Lower bounds from spin-reflection positivity for 1-vinylnaphthalene in the Hubbard model

The molecule is C₁₂H₁₀, with the SMILES C=Cc1cccc2ccccc12. Its 12 carbons, numbered in that order, have one π orbital each, and the 13 bonds are 1–2–…–12, 3–12 and 7–12. The Hamiltonian is H = −t Σ hᵢⱼ + U Σ nᵢ↑nᵢ↓, where hᵢⱼ = Σσ (c†ᵢσ cⱼσ + h.c.) hops along a bond. Here t = 1 and U = 3, so energies are in units of t.

E(M) is the lowest energy of this finite lattice model with 12 π electrons and Sᶻ = M, that is, with total spin at least M. We certify these energies and the spin gap.

Bounds are rounded outwards (lower ones down, upper ones up), unless marked ≈. Differences and percentages come from the printed numbers, and errors marked < are rounded up.

Atoms 1, 3, 5, 7, 9 and 11 form one sublattice, against six in the other, and we start from half the difference, M = 0. Exchange particles and holes for the down spins, with a sign on one sublattice. A state becomes a 924×924 matrix W, indexed by the occupations a of six up electrons and b of six down holes. H acts as L(W) = TW + WT + D∘W, where T is the spinless hopping, ∘ multiplies entries, and D(a, b) = 18 − 3a·b. The cross term is minus a Gram matrix.

Replacing a Hermitian W by |W| can't raise that term and changes no other, so some lowest state has W₀ ⪰ 0 (Lieb). If W ≻ 0 and L(W) ⪰ eW, then E(0) tr(W₀W) = tr(W₀L(W)) ≥ e tr(W₀W). This matrix form of Barta's bound needs only 924×924 factorizations for 853,776 amplitudes. The Hückel levels are ±2.365, ±1.732, ±1.469, ±1 (twice) and ±0.498. W = 1 has L(W) = 2T, so the lowest six give e ≈ 2×(−8.064) = −16.128. The best determinant found gives −7.64682 and a converged Lanczos vector −9.03458. Errors below are measured from the latter, as shares of the correlation energy between the two, 1.38776.

The matrix exp(−βT) is a projected spin-density-wave state, and multiplying its entries by exp(−gD), a Gutzwiller factor, keeps it positive. With tr W² = 1 and δ = 10⁻⁷ added to the diagonal, the largest e and the Rayleigh quotient bracket E(0) (a dash is below −100):

β | g = 0 | g = 0.05 | g = 0.1 | g = 0.2 | g = 0.3
0.3 | [−11.3, −6.0] | [−11.8, −5.5] | [−12.2, −5.0] | [−13.0, −3.9] | [−13.7, −3.1]
0.5 | [−13.2, −7.5] | [−10.3, −7.2] | [−10.8, −6.8] | [−11.7, −5.8] | [−12.5, −4.7]
0.7 | [−47, −7.9] | [−15.0, −8.07] | [−9.84, −7.9] | [−10.8, −7.1] | [−11.7, −5.9]
1.5 | [–, −7.6] | [−53, −8.32] | [−23, −8.74] | [−10.9, −8.81] | [−11.0, −8.06]
3 | [–, −7.1] | [−71, −8.0] | [−36, −8.54] | [−24, −8.87] | [−18.8, −8.35]
10 | [–, −7.1] | [–, −7.9] | [–, −8.49] | [–, −8.83] | [–, −8.34]

The best lower bound here, at β = 0.7 and g = 0.1, errs by 58%, and the best upper bound, at β = 3 and g = 0.2, by 12%. The latter state's own lower bound is worse than that of W = 1. Lanczos vectors grown from W = 1 needn't be positive, so δ is tuned for their lower bounds.

steps | least eigenvalue of W | δ | E(0) ≥ | error | E(0) ≤ | error
4 | −0.04 | 0.1 | −12.22 | 230% | −7.071 | 141%
8 | −0.01 | 0.1 | −10.82 | 129% | −8.766 | 19%
12 | −0.002 | 0.03 | −12.02 | 215% | −9.020 | 1.1%
16 | −3×10⁻⁴ | 0.003 | −10.44 | 101% | −9.03392 | 0.048%
24 | −3×10⁻⁶ | 10⁻⁴ | −9.22 | 13% | −9.03458 | <0.0008%

After 77 Lanczos steps, W's eigenvalues begin 0.807, 0.299, 0.243, 0.198 and 0.149. With δ = 10⁻⁹ it proves −9.03459 ≤ E(0) ≤ −9.03458, in 9.6 s. Other sectors go the same way.

M | size of W | free electrons | E(M) ≥ | E(M) ≤ | E(M) − E(M − 1)
0 | 924 | −16.128 | −9.0346 | −9.0345 | –
1 | 792 | −15.132 | −8.4244 | −8.4243 | [0.6101, 0.6103]
2 | 495 | −13.132 | −7.3721 | −7.3720 | [1.0522, 1.0524]
3 | 220 | −11.132 | −6.0713 | −6.0712 | [1.3007, 1.3009]
4 | 66 | −8.194 | −4.4564 | −4.4563 | [1.6148, 1.6150]
5 | 12 | −4.730 | −2.5679 | −2.5678 | [1.8884, 1.8886]
6 | 1 | 0.000 | 0.0000 | 0.0000 | [2.5678, 2.5679]

So the ground state is a singlet, and the lowest state of higher spin is 0.6101 to 0.6103 above it, against 0.996 for free electrons.